Seven quantum particles joined as a network of 13 bonds: bounds from springs

Seven distinguishable particles of mass 1, except that numbers 2 and 5 have mass 4, move in the three-dimensional continuum at zero total momentum. They are bonded along 12, 14, 15, 23, 24, 34, 35, 36, 37, 45, 46, 47, 67, and H = Σpᵢ²/2mᵢ + Σ_bonds v(r), with ħ = 1. Bound the ground-state energy E for v = √r and v = r³.

Bounds are rounded outwards (lower ones down, upper ones up), and the constants in their formulas in the safe direction; error margins can move even an exact value by one in its last digit. Percentages come from the printed numbers.

If the kinetic energy is at least Σap², with each p conjugate to its bond, then E is at least the sum of the lowest levels e(a) of ap² + v. The naive split divides each particle's 1/2m equally among its bonds. Any springs kr²/2 on the bonds give a split that wastes nothing: if their ground state has ⟨r²⟩ = (3/2)D on a bond, then a = kD²/2 and p = Σₗ⟨rₗ·r⟩pₗ/⟨r²⟩ (optimized Hall–Post). In the tables D, a and e are rounded down in turn, and sums count each bond of a row. For k = 1 the normal modes' z = ω² solve (4z − 3)(z − 4)(4z⁴ − 67z³ + 382z² − 843z + 572) = 0, and are 0.750, 1.22, 3.06, 4, 5.57, 6.91, so Σω = ΣD ≈ 10.71.
bonds | naive a | D | a
12, 15 | 1/6 + 1/24 = 5/24 | 0.781854 | 0.305647
14 | 1/6 + 1/12 = 1/4 | 0.919393 | 0.422641
23, 35 | 1/24 + 1/10 = 17/120 | 0.706579 | 0.249626
24, 45 | 1/24 + 1/12 = 1/8 | 0.662705 | 0.219588
34 | 1/10 + 1/12 = 11/60 | 0.793067 | 0.314477
36, 37 | 1/10 + 1/6 = 4/15 | 0.930038 | 0.432485
46, 47 | 1/12 + 1/6 = 1/4 | 0.915248 | 0.418839
67 | 1/6 + 1/6 = 1/3 | 0.999999 | 0.499999

For v = √r, scaling gives e(a) ≥ 1.83339 a^(1/5). The best springs obey k ∝ 1/D^(3/4), solved by iteration (0.05 s) and rounded.
bond | naive e | e at k = 1 | tuned k | D | a | e
12 (×2) | 1.339 | 1.4464 | 0.87 | 0.84089 | 0.30758 | 1.4482
14 | 1.389 | 1.5432 | 0.76 | 1.00756 | 0.38576 | 1.5153
23 (×2) | 1.240 | 1.3890 | 0.95 | 0.74360 | 0.26264 | 1.4032
24 (×2) | 1.209 | 1.3538 | 1 | 0.69434 | 0.24105 | 1.3793
34 | 1.305 | 1.4546 | 0.85 | 0.86267 | 0.31628 | 1.4563
36 (×2) | 1.407 | 1.5504 | 0.72 | 1.07868 | 0.41887 | 1.5405
46 (×2) | 1.389 | 1.5405 | 0.73 | 1.05899 | 0.40933 | 1.5334
67 | 1.471 | 1.5960 | 0.66 | 1.20168 | 0.47653 | 1.5807
Summing over bonds gives E ≥ 17.333 (naive), 19.1540 (k = 1) and 19.1615 (tuned k). Parabolas α + 0.313 kr²/2 that touch v lie above it, so envelope theory gives Σα + (3/2)Σω ≤ 12.172 + 14.485 × √0.313, and E ≤ 20.276. A Gaussian with variances sD has ⟨H⟩ ≤ 3.6211/s + 15.636 s^(1/4), so E ≤ 19.249 at s = 0.941. Write it as exp(−ρ²/4s). Any function of this hyperradius ρ sees at most −0.80469∇² + 7.6714 √ρ in 18 dimensions, the operator that reproduces those terms, so E ≤ 19.231.
Thus 19.1615 ≤ E ≤ 19.231. Relative to the best upper bound, the three splits fall short by 9.9%, 0.40% and 0.36%, and the envelope misses by 5.4%. Tuning the springs closes 10% of the gap left at k = 1.

For v = r³, scaling gives e(a) ≥ 3.45056 a^(3/5). The best springs obey k ∝ √D, solved by iteration (0.06 s) and rounded.
bond | naive e | e at k = 1 | tuned k | D | a | e
12 (×2) | 1.346 | 1.69442 | 0.9 | 0.822304 | 0.304282 | 1.68987
14 | 1.501 | 2.05812 | 0.97 | 0.956054 | 0.443309 | 2.11793
23 (×2) | 1.068 | 1.50059 | 0.86 | 0.752434 | 0.243447 | 1.47819
24 (×2) | 0.990 | 1.38948 | 0.84 | 0.706186 | 0.209453 | 1.35064
34 | 1.246 | 1.72362 | 0.91 | 0.830775 | 0.314035 | 1.72217
36 (×2) | 1.561 | 2.08675 | 0.97 | 0.951030 | 0.438662 | 2.10459
46 (×2) | 1.501 | 2.04700 | 0.96 | 0.937466 | 0.421844 | 2.05579
67 | 1.784 | 2.27651 | 1 | 1.008866 | 0.508905 | 2.30076
Summing over bonds gives E ≥ 17.463 (naive), 23.49473 (k = 1) and 23.49902 (tuned k). Parabolas α + 2.85 kr²/2 that touch v lie below it, so envelope theory gives Σα + (3/2)Σω ≥ −4.363 + 15.446 × √2.85, and E ≥ 21.712. A Gaussian with variances sD has ⟨H⟩ ≤ 3.8618/s + 66.124 s^(3/2), so E ≤ 23.578 at s = 0.273. Functions of its hyperradius see at most −0.85818∇² + 0.83177 ρ³ in 18 dimensions, so E ≤ 23.559.
Thus 23.49902 ≤ E ≤ 23.559. Relative to the best upper bound, the three splits fall short by 26%, 0.27% and 0.25%, and the envelope misses by 7.8%. Tuning the springs closes 7% of the gap left at k = 1.